Rabi model with a Kerr term: which of two sectors lies lower

A doublet (σz = ±1, σ₊ = σ₋† = |↑⟩⟨↓|) couples to an untruncated oscillator a. In units of a's quantum,
H = a†a + 0.25σz + 0.5a†²a² + 0.4(a + a†)(σ₊ + σ₋).
E₁ is the lowest energy among the states that H connects to |0,↓⟩ (no quanta), and E₂ the same for |0,↑⟩. Enclose E₂ − E₁.

Bounds, which may include a small safety margin, are rounded outwards (lower ones down, upper ones up), and pivots are rounded down. Gaps come from the printed numbers.

First sector. aσ₊ annihilates |0,↓⟩, and a†σ₊ and a†σ₋ alternately generate |0,↓⟩, |1,↑⟩, |2,↓⟩, |3,↑⟩, |4,↓⟩, …. In this chain d(n) = ⟨n|H|n⟩ and β(n) = ⟨n−1|H|n⟩², counting sites from 0.
|2j,↓⟩: d(2j) = 2j − 0.25 + 0.5(2j)(2j−1) = 2j² + j − 0.25, β(2j) = 0.16(2j).
|2j+1,↑⟩: d(2j+1) = (2j+1) + 0.25 + 0.5(2j+1)(2j) = 2j² + 3j + 1.25, β(2j+1) = 0.16(2j+1).
Thus d = −0.25, 1.25, 2.75, 6.25, 9.75, 15.25, 20.75, 28.25, … and β = 0, 0.16, 0.32, 0.48, 0.64, 0.8, 0.96, 1.12, ….

Second sector. aσ₋ annihilates |0,↑⟩, and a†σ₋ and a†σ₊ alternately generate |0,↑⟩, |1,↓⟩, |2,↑⟩, |3,↓⟩, |4,↑⟩, ….
|2j,↑⟩: d(2j) = 2j + 0.25 + 0.5(2j)(2j−1) = 2j² + j + 0.25, β(2j) = 0.16(2j).
|2j+1,↓⟩: d(2j+1) = (2j+1) − 0.25 + 0.5(2j+1)(2j) = 2j² + 3j + 0.75, β(2j+1) = 0.16(2j+1).
Thus d = 0.25, 0.75, 3.25, 5.75, 10.25, 14.75, 21.25, 27.75, … and β = 0, 0.16, 0.32, 0.48, 0.64, 0.8, 0.96, 1.12, ….

In the first sector, ψ = (20, −5, 1) has Σψ² = 426 and Σdψ² = −100 + 31.25 + 2.75 = −66, and the links subtract 2(100√0.16 + 5√0.32) ≥ 85.65, so ⟨H⟩ ≤ (−66 − 85.65)/426 ≤ −0.355. For any weight q > 0, a link can lower the energy by at most qψ(n)² + (β/q)ψ(n−1)², by a completed square. So H ≥ diag R, with R(n) = d(n) − q(n) − β(n+1)/q(n+1) and q(0) = 0. In the second sector, q(2j) = 1.25(2j) and q(2j+1) = 1.25(2j+1) give
R(2j) = 2j² + j + 0.25 − 1.25(2j) − 0.128 = 2j² − 1.5j + 0.122,
R(2j+1) = 2j² + 3j + 0.75 − 1.25(2j+1) − 0.128 = 2j² + 0.5j − 0.628.
Beyond site 3, R(n) ≥ R(4) = 5.122 ≥ x = 0.001, so there the pivots of H − x, eliminated inwards by p(n) = d(n) − x − β(n+1)/p(n+1), are at least q(n). From q(4) = 5, rounding down:
p(3): 5.749 − 0.64/5 → 5.621
p(2): 3.249 − 0.48/5.621 → 3.163
p(1): 0.749 − 0.32/3.163 → 0.647
p(0): 0.249 − 0.16/0.647 → 0.001
All are positive, so E₂ ≥ 0.001 > −0.355 ≥ E₁.

Conversely, for E₂, ψ = (10, −6, 1) has Σψ² = 137 and Σdψ² = 25 + 27 + 3.25 = 55.25, and the links subtract 2(60√0.16 + 6√0.32) ≥ 54.78, so ⟨H⟩ ≤ (55.25 − 54.78)/137 ≤ 0.004. For E₁, q(2j) = 1.25(2j) and q(2j+1) = 1.25(2j+1) give
R(2j) = 2j² + j − 0.25 − 1.25(2j) − 0.128 = 2j² − 1.5j − 0.378,
R(2j+1) = 2j² + 3j + 1.25 − 1.25(2j+1) − 0.128 = 2j² + 0.5j − 0.128.
Beyond site 3, R(n) ≥ R(4) = 4.622 ≥ x = −0.358, and from q(4) = 5:
p(3): 6.608 − 0.64/5 → 6.48
p(2): 3.108 − 0.48/6.48 → 3.033
p(1): 1.608 − 0.32/3.033 → 1.502
p(0): 0.108 − 0.16/1.502 → 0.001
Hence 0.356 ≤ E₂ − E₁ ≤ 0.004 + 0.358 = 0.362.

With more digits, and the two gaps' sum relative to the splitting of about 0.359:
last site kept | E₁ | E₂ | both gaps/splitting | decided | time
1 | [−0.3582, −0.3499] | [−0.006, 0.029] | 0.12 | yes | 6 ms
2 | [−0.35672, −0.35642] | [0.0020, 0.0032] | 0.0042 | yes | 7 ms
3 | [−0.3565909, −0.3565875] | [0.002455, 0.002472] | 5.7e-5 | yes | 6 ms
So 0.359042 ≤ E₂ − E₁ ≤ 0.359063 from the last row, against 0.5 without the coupling. The last row's upper states have ⟨a†a⟩ ≈ 0.0708 and ⟨σz⟩ ≈ −0.868, against ⟨a†a⟩ ≈ 0.292 and ⟨σz⟩ ≈ 0.451 (uncertified).

With the couplings scaled by λ:
λ | E₂ − E₁
0.25 | [0.487, 0.488]
0.5 | [0.453, 0.454]
0.75 | [0.408, 0.409]
1 | [0.359, 0.360]
1.25 | [0.309, 0.310]
1.5 | [0.263, 0.264]
2 | [0.183, 0.184]